LiBe⁶⁺ at a bond length of 0.3: a lower bound from the local energy of a combination of Slater functions

An electron moves around these fixed nuclei, with positions (x, y, z) in bohr:
  1: charge 4 at (0, 0, −0.089)
  2: charge 3 at (0, 0, 0.211)
E is the ground-state energy. In atomic units, without the constant repulsion between the nuclei, H = −∇²/2 + V, where V is the sum over the nuclei of −(charge)/(distance from the nucleus). Write Δ for ∇².
A variational calculation with many Gaussians gives E ≈ −17.650 (computed). The task is to prove a lower bound without a basis set.

Terms that are alike share a coefficient, and are written as sums:
  Σ is over all the nuclei
  Σ_A is over nucleus 1
  Σ_B is over nucleus 2
  Σ_K is over the pair (1, 2), 0.30 apart
Inside a sum, a is the electron's distance from the first nucleus and b from the second. So |∇a| = 1 and Δa = 2/a, and c = ∇a·∇b is the cosine of the angle between the directions to the two nuclei. Also r² = x² + y² + z².

For a positive function P, which may have cusps but no kink across a surface, the local energy of φ = P is
  W = Hφ/φ = V − ΔP/(2P).
For any state ψ, integration by parts gives ⟨ψ|H − W|ψ⟩ = ∫|∇ψ − ψ∇φ/φ|²/2 ≥ 0, so E ≥ inf W (Barta's inequality). If P is a linear combination of fixed functions, W ≥ a given bound is one linear constraint on the coefficients for each point, so the best bound comes from linear programs, and needs no integrals. Only a few constraints are active. Adding a multiple of f to P changes W at the rate ((V − W)f − Δf/2)/P. The sum of these rates, weighted by the active constraints' Lagrange multipliers, is the rate at which the best bound starts to change, so it gives the coefficient's sign. The exception is an f that outgrows P far away, as a negative coefficient would then make P negative. Limits are for ε → 0⁺. Where W diverges, the constraint is that its leading coefficient is not negative, and the rates are those of that coefficient. The rates use the printed coefficients. Multipliers and optimized values are only computed. The multipliers add up to 1, apart from those where W diverges, and negligible ones are left out. “Proved” means that P > 0 and W ≥ the bound were verified for all configurations by interval arithmetic on boxes, with 1/r as a coordinate far away, and with each pole bounded through its coefficient. Proved bounds are rounded down, and the gaps and their percentages come from the bounds and E as printed.

Far away, W tends to −k²/2 if P falls off as exp(−kr), so the bound can only approach E if k ≤ √(−2E) ≈ 5.94. Start with equal orbitals on all the nuclei, P = Σ(exp(−5.3a)). At a nucleus, W has a pole with coefficient 5.3/P minus the charge. For one nucleus of each kind:
  nucleus 1: P ≈ 1.204, coefficient 0.402
  nucleus 2: P ≈ 1.204, coefficient 1.402
No pole is negative, and E ≥ −26.1 is proved, which leaves a gap of 8.5 to the computed E. W is lowest at (0, 0, 0.03), 0.12 from nucleus 1, which is constraint (1).

Each new term comes from a scan of simple ones, with exponents and constants sized from the variational calculation. Every candidate in turn is added, with all the coefficients roughly optimized, and is set aside if that fails or makes them very large. One of the rest is picked by how close its bound comes to the computed E, with a penalty for a long formula. The other candidates shown are sampled afterwards, favouring those that gain, but leaving out any that beat it or nearly tie. Pairs of the candidates shown are tried too, though some may be skipped. A pair is kept only if it looks clearly better than those tried that include the term picked and have no tiny coefficient. The search also tries dropping a term that it added earlier. These tries are reported only when they are adopted.

Round 1. About 60 candidates are tried for a term βf, including these:
  f = Σ_K(exp(−5.3a − 2.65b)), Δf = Σ_K((−10.6/a − 5.3/b + 7.0225(5 + 4c)) exp(−5.3a − 2.65b)).
  f = Σ_K(exp(−2.65a − 2.65b)/(a + b)), Δf = Σ_K((−5.3/(a(a + b)) − 5.3/(b(a + b)) + 14.045(1 + c)/(a + b) − 2/(a(a + b)²) − 2/(b(a + b)²) + 10.6(1 + c)/(a + b)² + 4(1 + c)/(a + b)³) exp(−2.65a − 2.65b)).
  f = Σ_A(a² exp(−5.3a)), Δf = Σ_A((6 − 31.8a + 28.09a²) exp(−5.3a)). It outgrows P far away, so β ≥ 0.
  f = Σ_K((a − b)² exp(−2.65a − 2.65b)), Δf = Σ_K((4(a − b)/a − 5.3(a − b)²/a − 4(a − b)/b − 5.3(a − b)²/b + 4(1 − c) + 14.045(1 + c)(a − b)²) exp(−2.65a − 2.65b)).
With all the coefficients optimized again:
  f | rate at (1) | best β | bound
  Σ_K(exp(−5.3a − 2.65b)) | 11 | 1.3 | −20.2
  Σ_K(exp(−2.65a − 2.65b)/(a + b)) | 97 | 0.17 | −21.7
  Σ_A(a² exp(−5.3a)) | −0.96 | no gain (meaning under about 1% of what is left to gain)
  Σ_K((a − b)² exp(−2.65a − 2.65b)) | −1.8 | −1.8 | −23.7
Keep Σ_K(exp(−5.3a − 2.65b)), so that P = Σ(exp(−5.3a)) + β Σ_K(exp(−5.3a − 2.65b)).
With β = 1.3, E ≥ −20.2 is proved, which leaves a gap of 2.6.
At the optimum, the active constraint is:
  (1) (0.24, 0, 0.03), 0.27 from nucleus 1: multiplier 1

Round 2. About 60 candidates are tried for a term γf, including these:
  f = Σ_A(a² exp(−10a)), Δf = Σ_A((6 − 60a + 100a²) exp(−10a)).
  f = Σ_B(a² exp(−10a)), Δf = Σ_B((6 − 60a + 100a²) exp(−10a)).
  f = z² exp(−10√(0.1 + r²)), Δf = (2 + 100r²z²/(0.1 + r²) + 10r²z²/((0.1 + r²)√(0.1 + r²)) − 70z²/√(0.1 + r²)) exp(−10√(0.1 + r²)).
  f = r² exp(−5.3√(0.1 + r²)), Δf = (6 + 28.09r⁴/(0.1 + r²) + 5.3r⁴/((0.1 + r²)√(0.1 + r²)) − 37.1r²/√(0.1 + r²)) exp(−5.3√(0.1 + r²)). It outgrows P far away, so γ ≥ 0.
  f = Σ_B(exp(−5.3a)), Δf = Σ_B((28.09 − 10.6/a) exp(−5.3a)).
  f = Σ_K(ab exp(−5a − 5b)), Δf = Σ_K((2a/b + 2b/a − 10a(2 + c) − 10b(2 + c) + 2c + 50ab(1 + c)) exp(−5a − 5b)).
  f = Σ_K(b² exp(−5.3a)), Δf = Σ_K((6 − 10.6b²/a + 28.09b² − 21.2bc) exp(−5.3a)). It outgrows P far away, so γ ≥ 0.
With all the coefficients optimized again:
  f | rate at (1) | best γ | bound
  Σ_A(a² exp(−10a)) | 0.13 | 8.8 | −19.23
  Σ_B(a² exp(−10a)) | 0.090 | 14 | −19.45
  z² exp(−10√(0.1 + r²)) | −0.030 | −17 | −19.74
  r² exp(−5.3√(0.1 + r²)) | −0.21 | no gain
  Σ_B(exp(−5.3a)) | −0.41 | −0.16 | −20.12
  Σ_K(ab exp(−5a − 5b)) | 0.12 | 19 | −18.46
  Σ_K(b² exp(−5.3a)) | −0.61 | no gain
Keep Σ_K(ab exp(−5a − 5b)), so that P = Σ(exp(−5.3a)) + β Σ_K(exp(−5.3a − 2.65b)) + γ Σ_K(ab exp(−5a − 5b)).
With γ = 19 and β = 1.42, E ≥ −18.47 is proved, which leaves a gap of 0.82.
At the optimum, the active constraints are:
  (1) (0.56, 0, −0.11), 0.56 from nucleus 1: multiplier 0.589
  (2) (0.14, 0, −0.04), 0.15 from nucleus 1: multiplier 0.41
  (3) (0, 0, −0.12), 0.031 from nucleus 1: multiplier 0.001

Round 3. About 60 candidates are tried for a term δf, including these:
  f = Σ_B(exp(−5.3a)/(1 + a)), Δf = Σ_B((−10.6/(a(1 + a)) + 28.09/(1 + a) − 2/(a(1 + a)²) + 10.6/(1 + a)² + 2/(1 + a)³) exp(−5.3a)).
  f = Σ_A(a exp(−5.3a)), Δf = Σ_A((2/a − 21.2 + 28.09a) exp(−5.3a)). It outgrows P far away, so δ ≥ 0.
  f = Σ_K(exp(−4.24a − 1.06b)), Δf = Σ_K((−8.48/a − 2.12/b + 1.1236(17 + 8c)) exp(−4.24a − 1.06b)).
  f = Σ_B(a² exp(−5.3a)), Δf = Σ_B((6 − 31.8a + 28.09a²) exp(−5.3a)). It outgrows P far away, so δ ≥ 0.
With all the coefficients optimized again:
  f | rates at (1), (2), (3) | weighted sum | best δ | bound
  Σ_B(exp(−5.3a)/(1 + a)) | −0.32, −2.6, −10 | −1.3 | −0.091 | −18.36
  Σ_A(a exp(−5.3a)) | 2.1, −0.44, −14 | 1.0 | 0.13 | −18.39
  Σ_K(exp(−4.24a − 1.06b)) | 0.97, 1.1, 2.5 | 1.0 | 0.31 | −18.25
  Σ_B(a² exp(−5.3a)) | 1.2, −0.24, −1.4 | 0.61 | 0.38 | −18.36
Keep Σ_K(exp(−4.24a − 1.06b)), so that P = Σ(exp(−5.3a)) + β Σ_K(exp(−5.3a − 2.65b)) + γ Σ_K(ab exp(−5a − 5b)) + δ Σ_K(exp(−4.24a − 1.06b)).
With δ = 0.3, γ = 19 and β = 1.46, E ≥ −18.26 is proved, which leaves a gap of 0.61.
At the optimum, the active constraints are:
  (1) (0.54, 0, −0.08), 0.54 from nucleus 1: multiplier 0.55
  (2) (0.11, 0, 0.13), 0.14 from nucleus 2: multiplier 0.45

Round 4. So far k = 5.3. Try other values in P = Σ(exp(−ka)) + β Σ_K(exp(−ka − 0.5kb)) + γ Σ_K(ab exp(−5a − 5b)) + δ Σ_K(exp(−0.8ka − 0.2kb)), optimizing the coefficients for each:
  k = 4.2: −19.76
  k = 4.7: −18.84
  k = 5.1: −18.26
  k = 5.3: −18.25
  k = 5.5: −18.54
  k = 5.9: −19.34
So k stays at 5.3.

Round 5. About 55 candidates are tried for a term ηf, including these:
  f = Σ_B(a² exp(−10a)).
  f = Σ_K(exp(−2.65a − 5.3b)), Δf = Σ_K((−5.3/a − 10.6/b + 7.0225(5 + 4c)) exp(−2.65a − 5.3b)).
  f = Σ_K(exp(−5.3b)/(1 + a)), Δf = Σ_K((−10.6/(b(1 + a)) + 28.09/(1 + a) − 2/(a(1 + a)²) + 10.6c/(1 + a)² + 2/(1 + a)³) exp(−5.3b)).
  f = Σ_A(a² exp(−15a)), Δf = Σ_A((6 − 90a + 225a²) exp(−15a)).
  f = z² exp(−5.3√(0.2 + r²))/(0.2 + r²), Δf = (2/(0.2 + r²) − 37.1z²/((0.2 + r²)√(0.2 + r²)) − 14z²/(0.2 + r²)² + 28.09r²z²/(0.2 + r²)² + 26.5r²z²/((0.2 + r²)²√(0.2 + r²)) + 8r²z²/(0.2 + r²)³) exp(−5.3√(0.2 + r²)).
With all the coefficients optimized again:
  f | rates at (1), (2) | weighted sum | best η | bound
  Σ_B(a² exp(−10a)) | −0.017, −0.044 | −0.029 | −1.5 | −18.22
  Σ_K(exp(−2.65a − 5.3b)) | −0.65, 3.0 | 0.99 | 0.30 | −18.10
  Σ_K(exp(−5.3b)/(1 + a)) | −0.29, 2.6 | 1.0 | 0.21 | −18.13
  Σ_A(a² exp(−15a)) | −0.020, 0.0014 | −0.010 | −1.6 | −18.23
  z² exp(−5.3√(0.2 + r²))/(0.2 + r²) | −0.28, −0.083 | −0.19 | −0.24 | −18.21
Keep Σ_K(exp(−2.65a − 5.3b)), so that P = Σ(exp(−5.3a)) + β Σ_K(exp(−5.3a − 2.65b)) + γ Σ_K(ab exp(−5a − 5b)) + δ Σ_K(exp(−4.24a − 1.06b)) + η Σ_K(exp(−2.65a − 5.3b)).
With η = 0.3, δ = 0.9, γ = 19.2 and β = 1.5, E ≥ −18.12 is proved, which leaves a gap of 0.47.
At the optimum, the active constraints are:
  (1) (0.16, 0, 0.13), 0.18 from nucleus 2: multiplier 0.55
  (2) (0.49, 0, 0.02), 0.50 from nucleus 1: multiplier 0.3
  (3) (0, 0, −0.15), 0.061 from nucleus 1: multiplier 0.15

Round 6. About 55 candidates are tried for a term ζf, including these:
  f = Σ_K((a² − b²) exp(−10a)), Δf = Σ_K((−60a + 20b²/a + 100a² − 100b² + 40bc) exp(−10a)).
  f = Σ_A(a exp(−10a)), Δf = Σ_A((2/a − 40 + 100a) exp(−10a)).
  f = Σ_K((a² − b²) exp(−15a)), Δf = Σ_K((−90a + 30b²/a + 225a² − 225b² + 60bc) exp(−15a)).
  f = Σ_B(exp(−10a)), Δf = Σ_B((100 − 20/a) exp(−10a)).
  f = Σ_B(exp(−15a)), Δf = Σ_B((225 − 30/a) exp(−15a)).
With all the coefficients optimized again:
  f | rates at (1), (2), (3) | weighted sum | best ζ | bound
  Σ_K((a² − b²) exp(−10a)) | 0.20, 0.050, −3.9 | −0.46 | −0.76 | −17.97
  Σ_A(a exp(−10a)) | −0.047, −0.13, −0.84 | −0.19 | −0.15 | −18.09
  Σ_K((a² − b²) exp(−15a)) | 0.060, 0.0082, −4.1 | −0.58 | −0.52 | −17.99
  Σ_B(exp(−10a)) | −1.0, −0.54, −1.1 | −0.88 | −0.020 | −18.09
  Σ_B(exp(−15a)) | −2.3, −0.12, −0.30 | −1.3 | −0.0095 | −18.09
Keep Σ_K((a² − b²) exp(−10a)), so that P = Σ(exp(−5.3a)) + β Σ_K(exp(−5.3a − 2.65b)) + γ Σ_K(ab exp(−5a − 5b)) + δ Σ_K(exp(−4.24a − 1.06b)) + η Σ_K(exp(−2.65a − 5.3b)) + ζ Σ_K((a² − b²) exp(−10a)).
With ζ = −0.8, η = 0.9, δ = 1.67, γ = 24 and β = 1.17, E ≥ −17.98 is proved, which leaves a gap of 0.33.

So far, P = Σ(exp(−5.3a)) + 1.17 Σ_K(exp(−5.3a − 2.65b)) + 24 Σ_K(ab exp(−5a − 5b)) + 1.67 Σ_K(exp(−4.24a − 1.06b)) + 0.9 Σ_K(exp(−2.65a − 5.3b)) − 0.8 Σ_K((a² − b²) exp(−10a))
gives E ≥ −17.98. The gap is 1.9% of the binding energy, −E.

The search went further. Those steps are left out, as each gained little or was not proved, but they did lead to a better bound. The best one proved is E ≥ −17.94, which leaves a gap of 0.29, and comes from
  P = Σ(exp(−5.3a)) + 1.2 Σ_K(exp(−5.3a − 2.65b)) + 22.4 Σ_K(ab exp(−5a − 5b)) + 1.75 Σ_K(exp(−4.24a − 1.06b)) + 0.9 Σ_K(exp(−2.65a − 5.3b)) − 0.5 Σ_K((a² − b²) exp(−10a)) + 0.15z exp(−5.3√(0.2 + r²))/(0.2 + r²).